A copper complex with 16 nuclei, in a field

An electron spin 1/2 has H = 400 Sᶻ + Σ A S·I (model values, MHz) with 1 × ⁶³Cu (I = 3/2, A = 50), 8 × ³⁵Cl (I = 3/2, A = 24), 1 × ¹⁴N (I = 1, A = 20), 4 × ³¹P (I = 1/2, A = 15), 1 × ¹⁴N (I = 1, A = 5) and 1 × ¹H (I = 1/2, A = 1). Bound the lowest energy E at M = Sᶻ + Σ Iᶻ = −25/2, −1/2 and 11/2.

Bounds are rounded outwards (lower ones down, upper ones up), and the pieces' minima and the coefficients in Hψ/ψ are rounded down. Gains and percentages come from the printed bounds.

A star of bonds has no sign problem, so by Perron–Frobenius each group's total spin K is maximal in the lowest state, K = (3/2, 12, 1, 2, 1, 1/2). Give each a piece A S·K + βSᶻ − μm, with m = Sᶻ + Kᶻ. These sum to H − μM if Σβ = 400 + 5μ, and then E ≥ μM + the sum of their minima. Their lower Breit–Rabi levels are −A/4 − μm − ½√(A²(K+½)² + 2Aβm + β²), or AK/2 ± β/2 − μm in the stretched states m = ±(K+½). With μ = 0, β = (194, 55, 69, 62, 17, 3) gives E ≥ −141.957 − 181.632 − 46.956 − 48.584 − 11.622 − 1.832 = −432.583 at every M.

Barta's bound is E ≥ min Hψ/ψ for any ψ > 0, with the off-diagonal elements made negative. View a group as 2K qubits with n up, and take ψ = Π zⁿ. To the diagonal energy, flip-flops add −Σ|A|z(2K − n)/2 with the electron up, and −Σ|A|n/(2z) with it down.

M = −25/2. The basis state Sᶻ = −1/2, Kᶻ = (3/2, −9, −1, −2, −1, −1/2) gives E ≤ −(400 + 50×3/2 − 24×9 − 20×1 − 15×2 − 5×1 − 1×1/2)/2 = −101.75. With μ = −14 the minima are:
  A = 50, β = 56, at m = −1: −12.5 − 14 − ½√(100² − 5600 + 56²) ≥ −69.906
  A = 24, β = 250, at m = −17/2: −6 − 119 − ½√(300² − 102000 + 250²) ≥ −237.362
  A = 20, β = 16, at m = −1/2: −5 − 7 − ½√(30² − 320 + 16²) ≥ −26.457
  A = 15, β = 29, at m = −3/2: −3.75 − 21 − ½√(37.5² − 1305 + 29²) ≥ −40.099
  A = 5, β = −8, at m = −1/2: −1.25 − 7 − ½√(7.5² + 40 + 8²) ≥ −14.580
  A = 1, β = −13, at m = −1 (stretched): 0.25 + 6.5 − 14 ≥ −7.250
So E ≥ −69.906 − 237.362 − 26.457 − 40.099 − 14.580 − 7.250 + 175 = −220.654. With z = (1.36, 0.463, 0.358, 0.247, 1, 1), Hψ/ψ is at least:
  electron up, Σn = 5: −264.664 + 59n₁ + 17.556n₂ + 13.58n₃ + 9.352n₄ + 5n₅ + n₆, least at (0, 0, 0, 2, 2, 1): −234.96
  electron down, Σn = 6: 9.25 − 43.383n₁ − 37.918n₂ − 37.933n₃ − 37.865n₄ − 5n₅ − n₆, least at (3, 1, 2, 0, 0, 0): −234.683
So E ≥ −234.96 by Barta. Diagonalizing 360 states certifies [−187.357, −187.356], with ⟨Kᶻ⟩ ≈ (−0.21, −8.09, −0.77, −1.74, −0.99, −0.50).

M = −1/2. The basis state Sᶻ = −1/2, Kᶻ = (3/2, 3, −1, −2, −1, −1/2) gives E ≤ −(400 + 50×3/2 + 24×3 − 20×1 − 15×2 − 5×1 − 1×1/2)/2 = −245.75. With μ = −7.6 the minima are:
  A = 50, β = 34, at m = 0: −12.5 − ½√(100² + 34²) ≥ −65.311
  A = 24, β = 254, at m = 1/2: −6 + 3.8 − ½√(300² + 6096 + 254²) ≥ −202.583
  A = 20, β = 34, at m = 1/2: −5 + 3.8 − ½√(30² + 680 + 34²) ≥ −27.354
  A = 15, β = 47, at m = −1/2: −3.75 − 3.8 − ½√(37.5² − 705 + 47²) ≥ −34.524
  A = 5, β = 0, at m = −3/2 (stretched): 2.5 + 0 − 11.4 ≥ −8.900
  A = 1, β = −7, at m = −1 (stretched): 0.25 + 3.5 − 7.6 ≥ −3.850
So E ≥ −65.311 − 202.583 − 27.354 − 34.524 − 8.900 − 3.850 + 3.8 = −338.722. With z = (2, 1.9, 1.2, 1, 1, 1), Hψ/ψ is at least:
  electron up, Σn = 17: −765.95 + 75n₁ + 34.8n₂ + 22n₃ + 15n₄ + 5n₅ + n₆, least at (0, 8, 2, 4, 2, 1): −372.55
  electron down, Σn = 18: 9.25 − 37.5n₁ − 18.316n₂ − 18.334n₃ − 15n₄ − 5n₅ − n₆, least at (3, 13, 2, 0, 0, 0): −378.026
So E ≥ −378.026 by Barta. Diagonalizing 720 states certifies [−311.181, −311.180], with ⟨Kᶻ⟩ ≈ (0.84, 1.50, −0.09, −0.92, −0.97, −0.50).

M = 11/2. The basis state Sᶻ = −1/2, Kᶻ = (3/2, 9, −1, −2, −1, −1/2) gives E ≤ −(400 + 50×3/2 + 24×9 − 20×1 − 15×2 − 5×1 − 1×1/2)/2 = −317.75. With μ = −6.3 the minima are:
  A = 50, β = 57, at m = 1: −12.5 + 6.3 − ½√(100² + 5700 + 57²) ≥ −75.028
  A = 24, β = 236, at m = 9/2: −6 + 28.35 − ½√(300² + 50976 + 236²) ≥ −199.389
  A = 20, β = 25, at m = 1/2: −5 + 3.15 − ½√(30² + 500 + 25²) ≥ −24.350
  A = 15, β = 53, at m = −1/2: −3.75 − 3.15 − ½√(37.5² − 795 + 53²) ≥ −36.142
  A = 5, β = 2, at m = −3/2 (stretched): 2.5 − 1 − 9.45 ≥ −7.950
  A = 1, β = −4.5, at m = −1 (stretched): 0.25 + 2.25 − 6.3 ≥ −3.800
So E ≥ −75.028 − 199.389 − 24.350 − 36.142 − 7.950 − 3.800 − 34.65 = −381.309. With z = (2.5, 3.7, 1.9, 1, 1, 1), Hψ/ψ is at least:
  electron up, Σn = 23: −1335.85 + 87.5n₁ + 56.4n₂ + 29n₃ + 15n₄ + 5n₅ + n₆, least at (0, 14, 2, 4, 2, 1): −417.25
  electron down, Σn = 24: 9.25 − 35n₁ − 15.244n₂ − 15.264n₃ − 15n₄ − 5n₅ − n₆, least at (3, 19, 2, 0, 0, 0): −415.914
So E ≥ −417.25 by Barta. Diagonalizing 720 states certifies [−355.451, −355.450], with ⟨Kᶻ⟩ ≈ (1.16, 6.16, 0.33, −0.26, −0.97, −0.50).

Each bound's distance from the upper end of E's enclosure, relative to that end's gain below the basis state. The last two bounds optimize a log ψ that is quadratic in the n's:
M | gain | pieces | Barta | quadratic, lower | quadratic, upper
−25/2 | 85.606 | 39% | 56% | −187.81 (0.53%) | −187.355 (<0.01%)
−1/2 | 65.43 | 42% | 102% | −312.88 (2.6%) | −311.174 (<0.01%)
11/2 | 37.7 | 69% | 164% | −357.53 (5.5%) | −355.438 (0.032%)